Diamagnetism and the Landau bound combined

(a) A particle in the plane has H = Π² + V, where Π = p − A and ħ = 2m = 1. The field curl A is B = 6r², and V = 2r² + 4r. Enclose its lowest energy E₀ over all angular momenta.
(b) As in (a), with B = 8r².

Bounds are rounded outwards (lower ones down, upper ones up). Gaps and percentages come from the rounded numbers as printed.

(a) As [Π₁, Π₂] = iB, Π² − B is a square. By the diamagnetic inequality also Π² ≥ div W − W² for any radial field W, with div W = W′ + W/r. Mixing them in shares θ and 1 − θ gives H ≥ U = V + θB + (1 − θ)(div W − W²).

θ = 1 has U = 8r² + 4r, and so E₀ ≥ 0.

θ = 0 with W = 7r/5 + 3/5 has
  U = 2r² + 4r + (−49r²/25 − 42r/25 + 61/25 + 3/(5r)) = r²/25 + 58r/25 + 61/25 + 3/(5r)
  r(U − 24/5) = r³/25 + 58r²/25 − 59r/25 + 3/5 = (r − 1/2)²(r/25 + 471/200) + (1/200)(r − 3/2)² ≥ 0
so E₀ ≥ 24/5 = 4.8.

θ = 1/4 with W = 17r/8 + 1/2 has
  U = 2r² + 4r + (1/4)·6r² + (3/4)(−289r²/64 − 17r/8 + 4 + 1/(2r)) = 29r²/256 + 77r/32 + 3 + 3/(8r)
  r(U − 39/8) = 29r³/256 + 77r²/32 − 15r/8 + 3/8 = (75/32)(r − 2/5)² + 29r³/256 + r²/16 ≥ 0
so E₀ ≥ 39/8 = 4.875.

Upper bound. Take A azimuthal, of size 3r³/2. Radial states see the potential 9r⁶/4 + 2r² + 4r. The state ψ = e^(−a²r²/2) has ⟨rⁿ⁺²⟩/⟨rⁿ⟩ = (n + 2)/(2a²) and ⟨r⟩ = √π/(2a), and kinetic energy a². So ⟨H⟩ = a² + 27/(2a⁶) + 2/a² + 2√π/a, which has a minimum near a = 1.75, and a = 9/5 gives E₀ ≤ 81/25 + 15625/39366 + 50/81 + 10√π/9 < 6.224.

So 4.875 ≤ E₀ ≤ 6.224, a gap of 39% of ⟨Π²⟩ (3.44). Numerically (uncertified) E₀ ≈ 6.1748. On the same scale the lower bounds 0.000, 4.800 and 4.875 miss it by 180%, 40% and 38%, and the upper by 1.4%.

(b) θ = 1 has U = 10r² + 4r, and so E₀ ≥ 0.

θ = 0 with W = 4r/3 + 2/3 has
  U = 2r² + 4r + (−16r²/9 − 16r/9 + 20/9 + 2/(3r)) = 2r²/9 + 20r/9 + 20/9 + 2/(3r)
  r(U − 14/3) = 2r³/9 + 20r²/9 − 22r/9 + 2/3 = (r − 1/2)²(2r/9 + 29/12) + (1/36)(r − 3/2)² ≥ 0
so E₀ ≥ 14/3 > 4.666.

θ = 1/4 with W = 9r/4 + 1/2 has
  U = 2r² + 4r + (1/4)·8r² + (3/4)(−81r²/16 − 9r/4 + 17/4 + 1/(2r)) = 13r²/64 + 37r/16 + 51/16 + 3/(8r)
  r(U − 5) = 13r³/64 + 37r²/16 − 29r/16 + 3/8 = (841/384)(r − 12/29)² + 13r³/64 + 47r²/384 ≥ 0
so E₀ ≥ 5.

Upper bound. Take A azimuthal, of size 2r³. Radial states see the potential 4r⁶ + 2r² + 4r. The state ψ = e^(−a²r²/2) has ⟨rⁿ⁺²⟩/⟨rⁿ⟩ = (n + 2)/(2a²) and ⟨r⟩ = √π/(2a), and kinetic energy a². So ⟨H⟩ = a² + 24/a⁶ + 2/a² + 2√π/a, which has a minimum near a = 1.84, and a = 9/5 gives E₀ ≤ 81/25 + 125000/177147 + 50/81 + 10√π/9 < 6.533.

So 5.000 ≤ E₀ ≤ 6.533, a gap of 40% of ⟨Π²⟩ (3.87). Numerically (uncertified) E₀ ≈ 6.4616. On the same scale the lower bounds 0.000, 4.666 and 5.000 miss it by 167%, 46% and 38%, and the upper by 1.8%.